Temple and Schur bounds for Ni₄ as a square with coupled diagonals

All 4 sites are Ni²⁺ (s = 1). H = Σ J Sᵢ·Sⱼ over 6 bonds (model values, cm⁻¹):
J = 20 on 1–3, 2–4
J = 16 on 3–4
J = 12 on 2–3
J = −4 on 1–2, 1–4
Bound E(S), the lowest energy of total spin S, and find the ground state's spin.

Bounds are rounded outwards (lower ones down, upper ones up), and the squared elements w and the terms of Schur's sum are rounded up. Errors and differences come from the printed numbers.

With S(…) summing spins, H is H₀ = 20 S₂·S₄ − 4 S₁·S(2,4) + 16 S(1,2,4)·S₃ plus V = 4 S₁·S₃ − 4 S₂·S₃. If S(2,4) and S(1,2,4) have spins a and b, H₀ has Kambe's levels ε = 12 a(a+1) − 10 b(b+1) + 8 S(S+1) − 52. Piece by piece,
  4 S₁·S₃ ≥ −4×1×(1 + 1) = −8
  −4 S₂·S₃ ≥ −4×1×1 = −4
So V ≥ −8 − 4 = −12.

By Weyl, a sector's nth level is at least its nth ε − 12; ρ is this bound for n = 2. Its first Kambe state has ⟨H⟩ = η ≥ E, where each bond of V adds J × projection factors × the dot product of the groups it joins. V's squared elements w to other states follow from 6j symbols, and only nonzero ones are listed. Temple gives E ≥ η − Σw/(ρ − η) if η < ρ. The Schur complement gives E ≥ L if L < ρ and Σ w/(ε − 12 − L) ≤ η − L.

S = 0, 3 multiplets: (a, b) = (0, 1) at ε = −72, (1, 1) at −48, (2, 1) at 0.
  η = −72 + 4×(−2) + 0 = −80, and ρ = −60.
  To (1, 1) at −48: w = 4²×4/3 < 21.34
  Temple: E ≥ −80 − 21.34/20 ≥ −81.067.
  Schur: L = −81.016 works, as 21.34/21.016 ≤ 1.0155 ≤ 1.016.

S = 1, 6 multiplets: (a, b) = (1, 2) at ε = −72, (0, 1) at −56, (1, 1) at −32, (2, 2) at −24, …
  η = −72 + 4×(1/2)×(−3) − 4×(1/4)×(−3) = −75, and ρ = −68.
  To (0, 1) at −56: w = 4²×5/9 < 8.889
  To (1, 1) at −32: w = (2×4 + 4)²×5/48 = 15
  To (2, 2) at −24: w = 4²×3/16 = 3
  To (2, 1) at 16: w = 4²×1/144 < 0.1112
  Temple: E ≥ −75 − 27.0002/7 ≥ −78.858.
  Schur: L = −76.573 works, as 8.889/8.573 + 15/32.573 + 3/40.573 + 0.1112/80.573 ≤ 1.0369 + 0.4606 + 0.074 + 0.0014 = 1.5729 ≤ 1.573.

Diagonalization certifies −80.69665 ≤ E(0) ≤ −80.69664. Errors from that upper end, relative to η − E ≈ −80 + 80.69664 = 0.69664, with Schur and Ritz keeping the lowest Kambe states exactly:
  Weyl: ≥ −84 (474%)
  Temple: ≥ −81.067 (53%)
  1 state: ≥ −81.016 (46%), ≤ −80 (100%)
  2 states: ≥ −80.69717 (0.076%), ≤ −80.6950 (0.24%)
Second-order perturbation theory, −80 − 21.34/24 ≈ −80.889, is too low by 28% of η − E.

For other spins Weyl gives E(2) ≥ −64 from (2, 3), E(3) ≥ −16 from (2, 3), E(4) ≥ 48 from (2, 3). So S = 0 is lowest, by between −76.573 + 80.69664 = 4.12364 and −75 + 80.69665 = 5.69665 cm⁻¹.